Free energy of a mixed-spin Heisenberg cluster of seven sites

Quantum spins a, b, d, e, f, g of size 1 and c of size 1/2 have H = ΣJ S·S′ = a·b + b·d + b·e + c·d + c·e + c·f + c·g. With ħ and Boltzmann's constant 1, bound F = −T ln Z at T = 2.

Bounds are rounded outwards (lower ones down, upper ones up), and the gaps between them come from the printed numbers.

There are 3⁶ × 2 = 1458 states. With X = S(S + 1) = 2 and 3/4, the means mₙ of Hⁿ over them are m₁ = 0, m₂ = ΣJ²XX′/3 = (3×2² + 4×(3/4)×2)/3 = 6 and, with no triangles, m₃ = −ΣJ³XX′/6 = −(3×2² + 4×(3/4)×2)/6 = −3. Exact integer traces give the next ones as 559/6, −5105/36, 150389/72, −824257/144.

Adding angular momenta, b·(a + d + e) ≥ −4 and c·(d + e + f + g) ≥ −5/2, so H ≥ −13/2. Parallel spins give the ceiling 5.

Z/1458 is the mean over the spectrum of φ(x) = exp(−(1/2)x), whose derivatives alternate in sign. A Gauss, Radau or Lobatto rule replaces the spectrum by a few weighted nodes with the same first K moments. It fixes none, one or both of those two ends as nodes, and the others are the roots of an orthogonal polynomial. By Hermite's remainder it overestimates Z if it has a node at −13/2, and otherwise underestimates it.
K = 2: Radau gives (24/193) φ(−13/2) + (169/193) φ(12/13) ≈ 3.207 + 0.552, so F ≥ −17.218.
   Radau gives (25/31) φ(−6/5) + (6/31) φ(5) ≈ 1.469 + 0.016, so F ≤ −15.360.
K = 3: Lobatto gives 0.06747 φ(−13/2) + 0.8082 φ(−12/53) + (792/6371) φ(5) ≈ 1.740 + 0.905 + 0.010, so F ≥ −16.523.
   Gauss, from the roots of 2x² + x − 12, gives 0.44923 φ((−1 − √97)/4) + 0.5508 φ((−1 + √97)/4) ≈ 1.7435 + 0.1822, so F ≤ −15.880.
K = 4: Radau, from the roots of 1188x² − 1577x − 5124, gives 0.036226 φ(−13/2) + 0.57458 φ(−1.5166) + 0.38919 φ(2.8440) ≈ 0.934 + 1.227 + 0.094, so F ≥ −16.196.
   Radau, from the roots of 774x² + 2057x − 2640, gives 0.2741 φ(−3.604) + 0.6517 φ(0.9464) + 0.07424 φ(5) ≈ 1.662 + 0.406 + 0.006, so F ≤ −16.028.
K = 5: Lobatto, from the roots of 50073x² + 34043x − 193214, gives 0.024643 φ(−13/2) + 0.40895 φ(−2.3335) + 0.51326 φ(1.6536) + 0.053143 φ(5) ≈ 0.636 + 1.313 + 0.225 + 0.004, so F ≥ −16.127.
   Gauss, from the roots of 6012x³ + 8340x² − 89183x − 32004, gives 0.1489 φ(−4.451) + 0.5958 φ(−0.3503) + 0.2553 φ(3.414) ≈ 1.379 + 0.710 + 0.046, so F ≤ −16.086.
K = 6: Radau, from the roots of x³ − 1.1087x² − 11.521x + 5.4420, gives 0.01746 φ(−13/2) + 0.2618 φ(−3.129) + 0.5396 φ(0.4604) + 0.1811 φ(3.777) ≈ 0.4503 + 1.2515 + 0.4286 + 0.0274, so F ≥ −16.108.
   Radau, from the roots of x³ + 3.9205x² − 8.1017x − 13.964, gives 0.092959 φ(−4.9839) + 0.48897 φ(−1.2246) + 0.37915 φ(2.2880) + 0.038917 φ(5) ≈ 1.123 + 0.902 + 0.121 + 0.003, so F ≤ −16.099.

Twenty traces took 0.8 s. Gaps are relative to −T ln 1458 − F, which is 1.53 at the last row's midpoint.
K | F ≥ | F ≤ | gap
6 | −16.1079 | −16.0999 | 0.52%
7 | −16.1048 | −16.1033 | 0.098%
8 | −16.10411 | −16.10388 | 0.015%
9 | −16.104002 | −16.103970 | 0.0021%
10 | −16.1039872 | −16.1039830 | 0.00027%
11 | −16.10398529 | −16.10398479 | 3.3×10⁻⁵%
For the lower bound at K = 6, the bond-by-bond floor −10 gives −16.1209, and the floor −6.44 from a certified diagonalization gives −16.1077.

The susceptibility has χT = tr M²e^(−H/T)/Z, with M = ΣSᶻ. The same rules bound that trace, on the spectrum weighted by M², and it is divided by the opposite bound on Z. The mean of M² over all states is ΣX/3 = 17/4, that of M²H is (2/9)ΣJXX′ = 4, and higher powers of H give 551/18, 1841/36, 108787/216, 857539/1296. With K = 12:
T | F ≥ | F ≤ | χT ≥ | χT ≤
8 | −58.661 | −58.660 | 3.792 | 3.793
4 | −29.910 | −29.909 | 3.426 | 3.427
2 | −16.104 | −16.103 | 2.978 | 2.979
1 | −10.093 | −10.092 | 2.942 | 2.943
1/2 | −7.852 | −7.844 | 3.66 | 3.78